Bounds on ground-state correlations in the Hubbard model on a chain with pentagons and five sites per cell at n = 6/5

Spin-½ electrons move on an infinite one-dimensional lattice with sites A, B, C, D and E in each cell. Each cell's bonds, with the far end's cell offset in brackets, are of four types:
  α: A–B, A–C
  β: B–D, C–E
  γ: D–E
  δ: A–A(1)
Coordination numbers are 4 for A, and 2 for B, C, D and E.

  H = −Σ_bonds t T_ij + Σ_sites U d_i,

with T_ij = Σ_σ (c†_iσ c_jσ + h.c.), n_i = n_i↑ + n_i↓ and d_i = n_i↑ n_i↓. Here t = 1 and U = 1. There are n = 6/5 electrons per site, or 6 per cell, and e is the ground-state energy per site. What can be proved about ⟨d(D0)⟩ and ⟨n(B0)⟩ and about other local means, in any ground state averaged over the translations and point symmetries of H? Sites are named by position, so B1 is site B of cell 1.

Bounds and proved ranges are rounded outwards (lower ends down, upper ends up). Percentages and ratios come from the printed numbers.

Averaging also over spin rotations changes none of the means bounded here. The state's expectation values (moments) have the given density, and obey four more kinds of constraint. Minimizing and maximizing a mean over all symmetric moments that do so is a semidefinite program, whose dual certifies the range.

Positivity: ⟨O†O⟩ ≥ 0 for every O on one bond, and for all linear combinations of the following. Operators are taken from windows: those of radius 0 and 1, counted in bonds, around the sites A0 B0 C0 D0 E0 A1 hold 6 and 10 sites. The largest supplies c_i; b_i. That of radius 0 supplies S_i; {n_i, n_i²}; c_i c_i; c†_i c_j; c_i c_j; ñ_i c_j; S_i c_j; c†_i c_j c_j; S_i S_j. Here a pair i, j is a bond; ñ_i = n_i − 1; b_iσ = (2n_i,−σ − 1)c_iσ; S is the spin. Adjoints and all spin components are included. Positivity is also imposed for all O on the sites A0 B0 C0, A0 B0 D0, B0 D0 E0, A0 B0 A1 and A0 A1 A2. These involve 818 moments and give e ≥ −1.02192.

Energy: a ground state lies below every trial state. Uncorrelated sites, filled at random so as to minimize just the on-site terms, have energy 0.2. A Hartree–Fock state with no appreciable local spins and about equal densities on equivalent sites gives e ≤ −1.00303. Matrix-product states of bond dimension 16, 40 and 100 give e ≤ −0.98623, −1.01260 and −1.01642. So the moments' energy is held below −1.01642.

Stationarity: ⟨[H, O]⟩ = 0 for every number-conserving O. A search among O of low degree gave 47 independent equations with no new moments, raising the bound to −1.02102. Of six simple examples, the three most violated without stationarity follow. We write P_ij = c†_i↑ c†_i↓ c_j↓ c_j↑ + h.c., X_ij = Σ_σ (c†_iσ c_jσ + h.c.) n_i,−σ, Y_ij = Σ_σ (c†_iσ c_jσ + h.c.)(n_i,−σ − n_j,−σ)², S_ij = ½ c†_i σ c_j + h.c. (σ being the Pauli matrices) and R_kij = c†_k↑ c†_k↓ (c_i↓ c_j↑ + c_j↓ c_i↑) + h.c.
O = Σ_σ c†_iσ c_jσ − h.c., with i = D0, j = B0, gives after merging equivalent terms
  −2⟨n(B0)⟩ + 2⟨n(D0)⟩ + ⟨T(A0,D0)⟩ − ⟨X(B0,D0)⟩ + ⟨X(D0,B0)⟩ − ⟨T(B0,E0)⟩ = 0.
From the best trial state's unrounded means these terms are about −2.447, 2.395, −0.422, −0.800, 0.781 and 0.493, which cancel to three decimals. Without stationarity, the moments found at the lowest and highest ⟨d(D0)⟩ make it −0.40 and 0.41.
O = Σ_σ n_i,−σ c†_iσ c_jσ − h.c., with i = D0, j = B0, gives after merging equivalent terms
  4⟨d(D0)⟩ + ⟨X(D0,A0)⟩ − ⟨n(B0) n(D0)⟩ + 4⟨S(B0)·S(D0)⟩ + 2⟨P(B0,D0)⟩ − 0.5⟨X(B0,D0)⟩ + 0.5⟨X(D0,B0)⟩ + 0.5⟨Y(B0,D0)⟩ − 0.5⟨n(D0) T(B0,E0)⟩ + 2⟨S(D0)·S(B0,E0)⟩ + ⟨R(D0,B0,E0)⟩ = 0.
From the best trial state's unrounded means these terms are about 1.321, −0.259, −1.286, −0.727, 0.336, −0.400, 0.391, 0.430, 0.480, −0.668 and 0.382, which cancel to three decimals. Without stationarity, the moments found at the lowest and highest ⟨d(D0)⟩ make it −0.40 and 0.40.
O = Σ_σ n_i,−σ c†_iσ c_jσ − h.c., with i = B0, j = D0, gives after merging equivalent terms
  4⟨d(B0)⟩ − ⟨n(B0) n(D0)⟩ + 4⟨S(B0)·S(D0)⟩ + 2⟨P(B0,D0)⟩ + 0.5⟨X(B0,D0)⟩ − 0.5⟨X(D0,B0)⟩ + 0.5⟨Y(B0,D0)⟩ + ⟨X(B0,E0)⟩ − 0.5⟨n(B0) T(A0,D0)⟩ + 2⟨S(B0)·S(A0,D0)⟩ + ⟨R(B0,A0,D0)⟩ = 0.
From the best trial state's unrounded means these terms are about 1.39, −1.29, −0.73, 0.34, 0.40, −0.39, 0.43, −0.31, 0.43, −0.61 and 0.34, which cancel to two decimals. Without stationarity, the moments found at the lowest and highest ⟨d(D0)⟩ make it 0.19 and −0.19.

Stability: the state is a ground state of H − μN for some chemical potential μ, so ⟨O†[H − μN, O]⟩ ≥ 0. This is imposed for linear combinations of one-site operators from the window of radius 0. Since μ is unknown, they have to conserve N. For Hermitian O it is the sum rule ⟨[O, [H, O]]⟩ ≥ 0:
  O = d(D0) gives ⟨X(D0,B0)⟩ + ⟨X(D0,E0)⟩ ≥ 0;
  O = n(D0) gives ⟨T(B0,D0)⟩ + ⟨T(D0,E0)⟩ ≥ 0.

The table has the proved ranges as constraints are added, and then as some are weakened again.
constraints | ⟨d(D0)⟩ | ⟨n(B0)⟩ | seconds
single bonds and energy | 0.0059 to 0.8711 | 0.4823 to 1.8102 | 0.2
positivity and energy | 0.2741 to 0.3810 | 1.1467 to 1.3099 | 4
+ stationarity | 0.3227 to 0.3382 | 1.2137 to 1.2392 | 4
+ stability | 0.3227 to 0.3382 | 1.2137 to 1.2392 | 4
all four, with the mean-field ceiling −1.00303 | 0.3136 to 0.3494 | 1.1999 to 1.2531 | 4
no energy ceiling | 0.0073 to 0.7899 | 0.7043 to 1.6576 | 3
no energy ceiling and no stability | 0.0046 to 0.8280 | 0.6136 to 1.6839 | 4
For ⟨d(D0)⟩, stationarity narrows the range by 86%. With no ceiling it is 50 times as wide. For ⟨n(B0)⟩, stationarity narrows the range by 84%. With no ceiling it is 37 times as wide, and there stability cuts 11% of the range.

With all constraints, the proved ranges are these, beside uncertified values.
mean | bonds apart | proved range | best trial state | mean field
⟨n(B0)⟩ | 0 | 1.2137 to 1.2392 | 1.2237 | 1.2252
⟨n(A0)⟩ | 0 | 1.127 to 1.181 | 1.158 | 1.156
⟨n(D0)⟩ | 0 | 1.190 to 1.205 | 1.197 | 1.197
⟨d(D0)⟩ | 0 | 0.3227 to 0.3382 | 0.3302 | 0.3582
⟨d(B0)⟩ | 0 | 0.331 to 0.360 | 0.347 | 0.375
⟨d(A0)⟩ | 0 | 0.289 to 0.334 | 0.314 | 0.334
⟨T(B0,D0)⟩ | 1 | 1.255 to 1.294 | 1.280 | 1.294
⟨T(A0,B0)⟩ | 1 | 1.079 to 1.188 | 1.149 | 1.158
⟨T(A0,A1)⟩ | 1 | 0.540 to 0.756 | 0.626 | 0.633
⟨T(D0,E0)⟩ | 1 | 1.231 to 1.283 | 1.264 | 1.278
⟨S(A0)·S(A1)⟩ | 1 | −0.104 to 0.004 | −0.040 | −0.038
⟨S(D0)·S(E0)⟩ | 1 | −0.189 to −0.160 | −0.177 | −0.153
⟨S(A0)·S(B0)⟩ | 1 | −0.167 to −0.117 | −0.144 | −0.126
⟨S(B0)·S(D0)⟩ | 1 | −0.193 to −0.167 | −0.182 | −0.157
⟨n(B0) n(D0)⟩ | 1 | 1.263 to 1.316 | 1.286 | 1.257
⟨n(A0) n(A1)⟩ | 1 | 1.163 to 1.398 | 1.296 | 1.285

The sign of the spin correlation is antiferromagnetic for ⟨S(D0)·S(E0)⟩, ⟨S(A0)·S(B0)⟩ and ⟨S(B0)·S(D0)⟩, and left open for ⟨S(A0)·S(A1)⟩. The ranges prove, for instance, ⟨n(B0)⟩ > ⟨n(A0)⟩, ⟨n(B0)⟩ > ⟨n(D0)⟩, ⟨n(D0)⟩ > ⟨n(A0)⟩ and ⟨T(B0,D0)⟩ > ⟨T(A0,B0)⟩. They exclude the mean-field value of ⟨d(D0)⟩, ⟨d(B0)⟩, ⟨S(D0)·S(E0)⟩, ⟨S(B0)·S(D0)⟩ and ⟨n(B0) n(D0)⟩. The energy itself is known to 0.38% of the 1.21642 gained over the uncorrelated sites: −1.02102 ≤ e ≤ −1.01642.